Quantum Max Cut on a graph with 8 vertices and 18 edges

On 8 qubits, hᵢⱼ = (1 − SWAPᵢⱼ)/2 projects on a singlet. Bound the top eigenvalue λ of Σ hᵢⱼ over the 18 edges 1–2, 1–4, 1–7, 1–8, 2–3, 2–6, 2–7, 3–4, 3–5, 3–6, 4–5, 4–8, 5–6, 5–7, 5–8, 6–7, 6–8, 7–8.

Bounds are rounded outwards (lower ones down, upper ones up). Percentages come from the printed bounds, and the share of λ that the matching achieves is rounded down.

Any state's score bounds λ from below. A maximum cut, {1,3,7,8} | {2,4,5,6}, misses 1–7, 1–8, 2–6, 4–5, 5–6, 7–8, and scores 12/2 as a product state. Singlets on the matching 1–4, 2–6, 3–5, 7–8 leave 1/4 on the other edges, and score 4 + 14/4 = 7.5.

From above, a star of d edges has Σh ≤ (d+1)/2, so the positive parts of 2⟨h⟩ − 1 form a fractional matching. Its dual, yᵢ + yⱼ ≥ 1 with y = 1/2 on every vertex, gives λ ≤ (18 + 4)/2 = 11.

Squares of Hermitian operators are nonnegative, and expand by h² = h and {hᵢⱼ, hᵢₖ} = (hᵢⱼ + hᵢₖ − hⱼₖ)/2. Images are under the 8 symmetries generated by (2 4)(5 6)(7 8) and (1 2 3 4)(5 8 7 6).
  (3 − 2(h₅₆ + h₅₇ + h₅₈))² = 9 − 4(h₅₆ + h₅₇ + h₅₈) − 2(h₆₇ + h₆₈ + h₇₈), weight 1, 4 images
  (3 − 2(h₁₂ + h₁₇ + h₂₇))² = 9 − 6(h₁₂ + h₁₇ + h₂₇), weight 2, 4 images
The weighted sum is ≥ 0, with constant 4×9 + 4×2×9 = 108. Each coefficient of −h should reach 12:
  1–2, 1–4, 2–3, 3–4: 2×6 = 12
  8 edges like 1–7: 2×6 = 12
  5–6, 5–8, 6–7, 7–8: 2×4 + 2×2 = 12
  5–7, 6–8: 2×4 + 2×2 = 12
So λ ≤ 108/12 = 9.

Diagonalization certifies 8.41421 ≤ λ ≤ 8.41422. Measured from the lower end, the stars are 31% off and these squares 7.0%. At level k of a hierarchy, a semidefinite program finds the best sum of squares of degree-k polynomials in Paulis or swaps:
  Pauli level 1 (6 moments): λ ≤ 10.5001, 25% off
  swap level 1 (41 moments): λ ≤ 8.5074, 1.1% off
  Pauli level 2 (41 moments, 0.1 s): λ ≤ 8.4975, 0.99% off
  swap level 1 plus products of two edges (110 moments, 0.5 s): λ ≤ 8.41422, <0.001% off

Uncertified ⟨h⟩ at swap level 1 (in brackets, the top eigenstate), for one edge of each symmetry class: 0.63 (0.68) on 1–2, 0.41 (0.36) on 1–7, 0.27 (0.25) on 5–6, 0.84 (0.93) on 5–7.

Total spin 4 scores 0. For each lower total spin S, the top eigenvalue, and its bound from swap level 1 with ⟨hS²⟩ = S(S+1)⟨h⟩ imposed:
  S = 3, irrep [7,1], dimension 8 − 1 = 7: x/2 ≈ 3.366, where x² − 10x + 22 = 0; bound 3.480
  S = 2, irrep [6,2], dimension 28 − 8 = 20: 6; bound 6.122
  S = 1, irrep [5,3], dimension 56 − 28 = 28: x/2 ≈ 7.697, where x⁴ − 44x³ + 706x² − 4888x + 12296 = 0; bound 7.837
  S = 0, irrep [4,4], dimension 70 − 56 = 14: x/2 ≈ 8.414, where x² − 28x + 188 = 0; bound 8.494
Only S = 0 has a bound reaching λ.

By the printed squares alone, the matching achieves 7.5/9 ≥ 83.3% of λ.